BeHe₂⁷⁺ as a right-angled triangle: a two-sided bound from Temple's inequality, with the next level bounded by Sturmians

An electron moves around these fixed nuclei, with positions (x, y, z) in bohr:
  1: charge 4 at (−0.04, −0.056, 0)
  2: charge 2 at (0.36, −0.056, 0)
  3: charge 2 at (−0.04, 0.504, 0)
E is the ground-state energy. In atomic units, without the constant repulsion between the nuclei, H = −∇²/2 + V, where V is the sum over the nuclei of −(charge)/(distance from the nucleus). Write Δ for ∇².
A variational calculation with many Gaussians gives E ≈ −16.581 (computed). It guides the search, but the proof does not rely on it. The task is to bound E from both sides, without a basis set. Proved bounds are rounded outwards at each step, and the window comes from the printed bounds.

Let E₁ be the next level among states that are even in z, as the lowest one is. On these states (H − E)(H − E₁) ≥ 0, as no level lies between. For a trial state with mean ⟨H⟩ < E₁ and variance σ² = ⟨H²⟩ − ⟨H⟩², that gives
  ⟨H⟩ − σ²/(E₁ − ⟨H⟩) ≤ E ≤ ⟨H⟩ (Temple's inequality).
E₁ may be replaced by a proved lower bound that is still above ⟨H⟩, but not by a variational estimate, which is too high. So first bound E₁ from below.

Let T = (k² − ∇²)/2. By the Birman–Schwinger principle, H has as many levels below −k²/2 as −kT⁻¹V has eigenvalues above k. For one nucleus of charge Z, that operator's eigenvalues are Z/n, and its eigenfunctions are the Sturmians of shell n, which are hydrogen-like orbitals that all have the exponent k. Keep the shells n ≤ N on each nucleus, and raise its other eigenvalues to Z/(N + 1). In the inner product ⟨f|T|g⟩, that gives
  −kT⁻¹V ≤ C + F,
where the number C is the sum of Z/(N + 1) over the nuclei, and F is the sum of Z(1/n − 1/(N + 1)) times the projection on each shell that is kept. F has finite rank, so its eigenvalues are those of a small matrix of the Sturmians' overlaps. These are polynomials times exponentials, such as (1 + kR) exp(−kR) for two 1s Sturmians a distance R apart. If C plus F's second largest eigenvalue on these states is at most k, then E₁ ≥ −k²/2. Each step tries one more shell on each group of nuclei, up to N = 3, and keeps the best if it gains enough. Here are the smallest such k, rounded up, as shells are added, where N is listed for the groups of nuclei {1}, {2} and {3}:
  N | size of the matrix | C | k | F's two largest eigenvalues | −k²/2, rounded down
  1, 1, 1 | 3 | 4.000 | 4.9 | 2.374, 0.900 | −12.1
  2, 1, 1 | 6 | 3.333 | 4.6 | 3.082, 1.264 | −10.6 (kept)
  1, 2, 1 | 6 | 3.667 | 4.69 | 2.675, 1.015 | −11.0
  1, 1, 2 | 6 | 3.667 | 4.87 | 2.546, 1.196 | −11.9
  3, 1, 1 | 12 | 3.000 | 4.57 | 3.417, 1.565 | −10.5
  2, 2, 1 | 9 | 3.000 | 4.4 | 3.398, 1.391 | −9.7 (kept)
  2, 1, 2 | 9 | 3.000 | 4.48 | 3.300, 1.480 | −10.1
  3, 2, 1 | 15 | 2.667 | 4.37 | 3.735, 1.696 | −9.6
  2, 3, 1 | 15 | 2.833 | 4.36 | 3.560, 1.525 | −9.6
  2, 2, 2 | 12 | 2.667 | 4.24 | 3.654, 1.566 | −9.0 (kept)
One more step, not shown, raises the bound by less than 5% of its distance from the computed E, so it is not kept. At k = 4.24, the condition was verified in interval arithmetic, which proves E₁ ≥ −9.

Terms that are alike share a coefficient, and are written as sums:
  Σ is over all the nuclei
  Σ_A is over nucleus 1
  Σ_B is over nucleus 2
  Σ_C is over nucleus 3
  Σ_K is over the pair (1, 2), 0.40 apart
  Σ_L is over the pair (1, 3), 0.56 apart
  Σ_M is over the pair (2, 3), 0.69 apart
Inside a sum, a is the electron's distance from the first nucleus and b from the second. So |∇a| = 1 and Δa = 2/a, and c = ∇a·∇b is the cosine of the angle between the directions to the two nuclei. Also r² = x² + y² + z².

Now take ψ = P, with P a combination of Slater-like functions, so that Hψ = VP − ΔP/2. The variance is the mean square of Hψ/ψ − ⟨H⟩, the deviation of the local energy. The tables of regions show where that is large, but do not steer the search. Each round scans a fixed list of functions, with exponents and constants sized from the variational calculation, skipping any that are nearly combinations of those in use. Of the candidates that do not raise ⟨H⟩ too far, it keeps the one that gives the least σ². The others shown are sampled afterwards, favouring a low σ² or ⟨H⟩ but leaving out near-ties with the one kept. These rounds are only computed, and the last state is then treated rigorously.

Using the computed E, draw an exponent at random near 0.9√(−2E), and round it. Start with equal orbitals on all the nuclei, P = Σ(exp(−5.1a)).
Then ⟨H⟩ ≈ −14.7 and σ² ≈ 94. Temple's correction is about 94/5.7 ≈ 16.

Round 1. The variance comes from these regions:
  region | probability | share of σ² | mean deviation there
  within 0.1 of nucleus 1 | 3% | 1% | −4
  within 0.1 of nucleus 2 | 2% | 34% | 26
  within 0.1 of nucleus 3 | 2% | 42% | 34
  in between | 84% | 23% | −1
  over 0.5 from every nucleus | 9% | under 0.5% | −1.2
Some of the candidates have these Laplacians:
  f = Σ_M((a − b)² exp(−2.55a − 2.55b)), Δf = Σ_M((4(a − b)/a − 5.1(a − b)²/a − 4(a − b)/b − 5.1(a − b)²/b + 4(1 − c) + 13.005(1 + c)(a − b)²) exp(−2.55a − 2.55b)).
  f = Σ_M(b exp(−5.1a)), Δf = Σ_M((2/b − 10.2b/a + 26.01b − 10.2c) exp(−5.1a)).
  f = Σ_A(exp(−5.1a)), Δf = Σ_A((26.01 − 10.2/a) exp(−5.1a)).
  f = Σ_L((b² − a²) exp(−15b)), Δf = Σ_L((30a²/b − 90b − 225a² + 60ac + 225b²) exp(−15b)).
  f = y exp(−10√(0.1 + r²)), Δf = (100r²y/(0.1 + r²) + 10r²y/((0.1 + r²)√(0.1 + r²)) − 50y/√(0.1 + r²)) exp(−10√(0.1 + r²)).
With the coefficients that minimize σ² for each of the 90 candidates, the results include:
  function | its coefficient | ⟨H⟩ | σ²
  Σ_M((a − b)² exp(−2.55a − 2.55b)) | −8.6 | −16.19 | 9.46
  Σ_M(b exp(−5.1a)) | −0.66 | −14.70 | 86.0
  Σ_A(exp(−5.1a)) | 4.9 | −16.30 | 21.8
  Σ_L((b² − a²) exp(−15b)) | 0.97 | −14.94 | 62.6
  y exp(−10√(0.1 + r²)) | 25 | −14.55 | 90.9
Keep Σ_M((a − b)² exp(−2.55a − 2.55b)). Rounded, P = Σ(exp(−5.1a)) − 8.6 Σ_M((a − b)² exp(−2.55a − 2.55b)).
Then ⟨H⟩ ≈ −16.2 and σ² ≈ 9.5. Temple's correction is about 9.5/7.2 ≈ 1.3.

Round 2. The variance comes from these regions:
  region | probability | share of σ² | mean deviation there
  within 0.1 of nucleus 1 | 4% | 7% | 0.6
  within 0.1 of nucleus 2 | 1% | 5% | −2
  within 0.1 of nucleus 3 | 1% | 11% | 7
  in between | 84% | 73% | −0.2
  over 0.5 from every nucleus | 10% | 4% | 1.2
Some of the candidates have these Laplacians:
  f = Σ_K(exp(−2.55a − 2.55b)), Δf = Σ_K((−5.1/a − 5.1/b + 13.005(1 + c)) exp(−2.55a − 2.55b)).
  f = Σ_K((a − b)² exp(−2.55a − 2.55b)), Δf = Σ_K((4(a − b)/a − 5.1(a − b)²/a − 4(a − b)/b − 5.1(a − b)²/b + 4(1 − c) + 13.005(1 + c)(a − b)²) exp(−2.55a − 2.55b)).
  f = Σ_K(exp(−5.1a)/(1 + b)), Δf = Σ_K((−10.2/(a(1 + b)) + 26.01/(1 + b) − 2/(b(1 + b)²) + 10.2c/(1 + b)² + 2/(1 + b)³) exp(−5.1a)).
  f = y exp(−5.1√(0.1 + r²))/(0.1 + r²), Δf = (−25.5y/((0.1 + r²)√(0.1 + r²)) − 10y/(0.1 + r²)² + 26.01r²y/(0.1 + r²)² + 25.5r²y/((0.1 + r²)²√(0.1 + r²)) + 8r²y/(0.1 + r²)³) exp(−5.1√(0.1 + r²)).
  f = Σ_K(ab exp(−2.55a − 2.55b)), Δf = Σ_K((2a/b + 2b/a − 5.1a(2 + c) − 5.1b(2 + c) + 2c + 13.005ab(1 + c)) exp(−2.55a − 2.55b)).
  f = exp(−10√(0.3 + r²)), Δf = (100r²/(0.3 + r²) + 10r²/((0.3 + r²)√(0.3 + r²)) − 30/√(0.3 + r²)) exp(−10√(0.3 + r²)).
With the coefficients that minimize σ² for each of the 89 candidates, the results include:
  function | its coefficient | ⟨H⟩ | σ²
  Σ_K(exp(−2.55a − 2.55b)) | 1.0 | −16.35 | 4.76
  Σ_K((a − b)² exp(−2.55a − 2.55b)) | −0.81 | −16.18 | 8.80
  Σ_K(exp(−5.1a)/(1 + b)) | 0.58 | −16.38 | 7.92
  y exp(−5.1√(0.1 + r²))/(0.1 + r²) | −0.14 | −16.25 | 9.04
  Σ_K(ab exp(−2.55a − 2.55b)) | 0.63 | −16.15 | 9.15
  exp(−10√(0.3 + r²)) | 36 | −16.31 | 6.81
Keep Σ_K(exp(−2.55a − 2.55b)). Rounded, P = Σ(exp(−5.1a)) − 9 Σ_M((a − b)² exp(−2.55a − 2.55b)) + Σ_K(exp(−2.55a − 2.55b)).
Then ⟨H⟩ ≈ −16.35 and σ² ≈ 4.8. Temple's correction is about 4.8/7.4 ≈ 0.65.

Round 3. The variance comes from these regions:
  region | probability | share of σ² | mean deviation there
  within 0.1 of nucleus 1 | 4% | 10% | −3.4
  within 0.1 of nucleus 2 | 1% | 9% | 3
  within 0.1 of nucleus 3 | under 0.5% | 4% | −1
  in between | 85% | 72% | within ±0.05
  over 0.5 from every nucleus | 10% | 5% | 1.1
Some of the candidates have these Laplacians:
  f = Σ_C(a² exp(−5.1a)), Δf = Σ_C((6 − 30.6a + 26.01a²) exp(−5.1a)).
  f = y² exp(−10√(0.1 + r²)), Δf = (2 + 100r²y²/(0.1 + r²) + 10r²y²/((0.1 + r²)√(0.1 + r²)) − 70y²/√(0.1 + r²)) exp(−10√(0.1 + r²)).
  f = Σ_L(exp(−5.1a)/(1 + b)), Δf = Σ_L((−10.2/(a(1 + b)) + 26.01/(1 + b) − 2/(b(1 + b)²) + 10.2c/(1 + b)² + 2/(1 + b)³) exp(−5.1a)).
With the coefficients that minimize σ² for each of the 88 candidates, the results include:
  function | its coefficient | ⟨H⟩ | σ²
  y exp(−10√(0.1 + r²)) | −4.3 | −16.360 | 4.65
  Σ_C(a² exp(−5.1a)) | −0.51 | −16.360 | 4.64
  Σ_K(exp(−5.1a)/(1 + b)) | 1.2 | −16.483 | 2.42
  y² exp(−10√(0.1 + r²)) | −15 | −16.348 | 4.65
  Σ_L((b² − a²) exp(−15b)) | 0.089 | −16.346 | 4.60
  Σ_L(exp(−5.1a)/(1 + b)) | 2.6 | −16.528 | 1.39
Keep Σ_L(exp(−5.1a)/(1 + b)). Rounded, P = Σ(exp(−5.1a)) − 8.5 Σ_M((a − b)² exp(−2.55a − 2.55b)) + 3 Σ_K(exp(−2.55a − 2.55b)) + 3 Σ_L(exp(−5.1a)/(1 + b)).
Then ⟨H⟩ ≈ −16.53 and σ² ≈ 1.4. Temple's correction is about 1.4/7.5 ≈ 0.19.

Round 4. The variance comes from these regions:
  region | probability | share of σ² | mean deviation there
  within 0.1 of nucleus 1 | 5% | 30% | 1.5
  within 0.1 of nucleus 2 | 1% | 12% | 2.5
  within 0.1 of nucleus 3 | under 0.5% | 5% | −6
  in between | 86% | 50% | −0.1
  over 0.5 from every nucleus | 8% | 3% | 0.3
Some of the candidates have these Laplacians:
  f = Σ_A(exp(−5.1a)/(0.3 + a)), Δf = Σ_A((−10.2/(a(0.3 + a)) + 26.01/(0.3 + a) − 2/(a(0.3 + a)²) + 10.2/(0.3 + a)² + 2/(0.3 + a)³) exp(−5.1a)).
  f = Σ_M((b − a) exp(−5.1b)), Δf = Σ_M((−2/a + 2/b − 10.2(b − a)/b + 10.2(c − 1) + 26.01(b − a)) exp(−5.1b)).
  f = x exp(−10√(0.1 + r²)), Δf = (100r²x/(0.1 + r²) + 10r²x/((0.1 + r²)√(0.1 + r²)) − 50x/√(0.1 + r²)) exp(−10√(0.1 + r²)).
  f = Σ_A(a exp(−5.1a)), Δf = Σ_A((2/a − 20.4 + 26.01a) exp(−5.1a)).
  f = Σ_A(exp(−15a)), Δf = Σ_A((225 − 30/a) exp(−15a)).
  f = Σ_M(exp(−7.5a − 7.5b)), Δf = Σ_M((−15/a − 15/b + 112.5(1 + c)) exp(−7.5a − 7.5b)).
With the coefficients that minimize σ² for each of the 87 candidates, the results include:
  function | its coefficient | ⟨H⟩ | σ²
  Σ_A(exp(−5.1a)/(0.3 + a)) | −0.18 | −16.562 | 0.672
  Σ_M((b − a) exp(−5.1b)) | −0.19 | −16.532 | 1.28
  x exp(−10√(0.1 + r²)) | −14 | −16.539 | 1.20
  Σ_A(a exp(−5.1a)) | 2.5 | −16.561 | 0.474
  Σ_A(exp(−15a)) | −0.18 | −16.555 | 0.805
  Σ_M(exp(−7.5a − 7.5b)) | −5.8 | −16.530 | 1.31
Keep Σ_A(a exp(−5.1a)). Rounded, P = Σ(exp(−5.1a)) − 6.6 Σ_M((a − b)² exp(−2.55a − 2.55b)) + 3.3 Σ_K(exp(−2.55a − 2.55b)) + 5.6 Σ_L(exp(−5.1a)/(1 + b)) + 2.5 Σ_A(a exp(−5.1a)).
Then ⟨H⟩ ≈ −16.561 and σ² ≈ 0.47. Temple's correction is about 0.47/7.6 ≈ 0.062.

Round 5. The variance comes from these regions:
  region | probability | share of σ² | mean deviation there
  within 0.1 of nucleus 1 | 5% | 9% | 0.1
  within 0.1 of nucleus 2 | 1% | 8% | 0.8
  within 0.1 of nucleus 3 | under 0.5% | 6% | −2.2
  in between | 85% | 55% | −0.1
  over 0.5 from every nucleus | 9% | 22% | 1.0
Some of the candidates have these Laplacians:
  f = x² exp(−5.1√(0.3 + r²))/(0.3 + r²), Δf = (2/(0.3 + r²) − 35.7x²/((0.3 + r²)√(0.3 + r²)) − 14x²/(0.3 + r²)² + 26.01r²x²/(0.3 + r²)² + 25.5r²x²/((0.3 + r²)²√(0.3 + r²)) + 8r²x²/(0.3 + r²)³) exp(−5.1√(0.3 + r²)).
  f = r² exp(−5.1√(0.3 + r²)), Δf = (6 + 26.01r⁴/(0.3 + r²) + 5.1r⁴/((0.3 + r²)√(0.3 + r²)) − 35.7r²/√(0.3 + r²)) exp(−5.1√(0.3 + r²)).
  f = Σ_K(exp(−5.1b)/(0.3 + a)), Δf = Σ_K((−10.2/(b(0.3 + a)) + 26.01/(0.3 + a) − 2/(a(0.3 + a)²) + 10.2c/(0.3 + a)² + 2/(0.3 + a)³) exp(−5.1b)).
  f = Σ_L(exp(−1.02a − 4.08b)), Δf = Σ_L((−2.04/a − 8.16/b + 1.0404(17 + 8c)) exp(−1.02a − 4.08b)).
  f = exp(−10√(0.1 + r²)), Δf = (100r²/(0.1 + r²) + 10r²/((0.1 + r²)√(0.1 + r²)) − 30/√(0.1 + r²)) exp(−10√(0.1 + r²)).
With the coefficients that minimize σ² for each of the 86 candidates, the results include:
  function | its coefficient | ⟨H⟩ | σ²
  Σ_K(ab exp(−2.55a − 2.55b)) | −1.3 | −16.566 | 0.440
  x² exp(−5.1√(0.3 + r²))/(0.3 + r²) | −2.4 | −16.563 | 0.451
  r² exp(−5.1√(0.3 + r²)) | −4.0 | −16.569 | 0.384
  Σ_K(exp(−5.1b)/(0.3 + a)) | −0.17 | −16.562 | 0.405
  Σ_L(exp(−1.02a − 4.08b)) | 0.80 | −16.571 | 0.321
  exp(−10√(0.1 + r²)) | 0.88 | −16.562 | 0.469
Keep Σ_L(exp(−1.02a − 4.08b)). Rounded, P = Σ(exp(−5.1a)) − 8 Σ_M((a − b)² exp(−2.55a − 2.55b)) + 5 Σ_K(exp(−2.55a − 2.55b)) + 7.6 Σ_L(exp(−5.1a)/(1 + b)) + 2.6 Σ_A(a exp(−5.1a)) + 0.8 Σ_L(exp(−1.02a − 4.08b)).
Then ⟨H⟩ ≈ −16.572 and σ² ≈ 0.33. Temple's correction is about 0.33/7.6 ≈ 0.043.

Round 6. The variance comes from these regions:
  region | probability | share of σ² | mean deviation there
  within 0.1 of nucleus 1 | 5% | 15% | 0.2
  within 0.1 of nucleus 2 | 1% | 3% | −0.6
  within 0.1 of nucleus 3 | under 0.5% | 10% | 0.8
  in between | 85% | 50% | −0.09
  over 0.5 from every nucleus | 9% | 22% | 0.8
Some of the candidates have these Laplacians:
  f = Σ_K((a − b) exp(−5.1a)), Δf = Σ_K((2/a − 10.2(a − b)/a − 2/b + 10.2(c − 1) + 26.01(a − b)) exp(−5.1a)).
  f = Σ_L(exp(−2.55a − 5.1b)), Δf = Σ_L((−5.1/a − 10.2/b + 6.5025(5 + 4c)) exp(−2.55a − 5.1b)).
  f = Σ_B(a exp(−15a)), Δf = Σ_B((2/a − 60 + 225a) exp(−15a)).
  f = Σ_M((b² − a²) exp(−15b)), Δf = Σ_M((30a²/b − 90b − 225a² + 60ac + 225b²) exp(−15b)).
  f = Σ_L(b² exp(−5.1a)), Δf = Σ_L((6 − 10.2b²/a + 26.01b² − 20.4bc) exp(−5.1a)).
With the coefficients that minimize σ² for each of the 85 candidates, the results include:
  function | its coefficient | ⟨H⟩ | σ²
  Σ_K(ab exp(−2.55a − 2.55b)) | −2.5 | −16.576 | 0.254
  Σ_K((a − b) exp(−5.1a)) | −0.51 | −16.570 | 0.315
  Σ_L(exp(−2.55a − 5.1b)) | −0.57 | −16.571 | 0.313
  Σ_B(a exp(−15a)) | no gain (meaning under about 1%)
  Σ_M((b² − a²) exp(−15b)) | 0.17 | −16.571 | 0.264
  Σ_L(b² exp(−5.1a)) | no gain
Keep Σ_K(ab exp(−2.55a − 2.55b)). Rounded, P = Σ(exp(−5.1a)) − 8.6 Σ_M((a − b)² exp(−2.55a − 2.55b)) + 5 Σ_K(exp(−2.55a − 2.55b)) + 7.3 Σ_L(exp(−5.1a)/(1 + b)) + 3 Σ_A(a exp(−5.1a)) + 0.84 Σ_L(exp(−1.02a − 4.08b)) − 2 Σ_K(ab exp(−2.55a − 2.55b)).
Then ⟨H⟩ ≈ −16.576 and σ² ≈ 0.26. Temple's correction is about 0.26/7.6 ≈ 0.034.
One more round still finds a gain, but only six rounds were planned, so stop here.

For the last state kept, integration with interval arithmetic on boxes, with separate bounds at the nuclei and far away, gives −16.5787 ≤ ⟨H⟩ ≤ −16.5731 and σ² ≤ 0.262. Temple's correction is at most 0.262/7.57 ≤ 0.0347, which proves −16.6134 ≤ E ≤ −16.5731, a window of 0.040.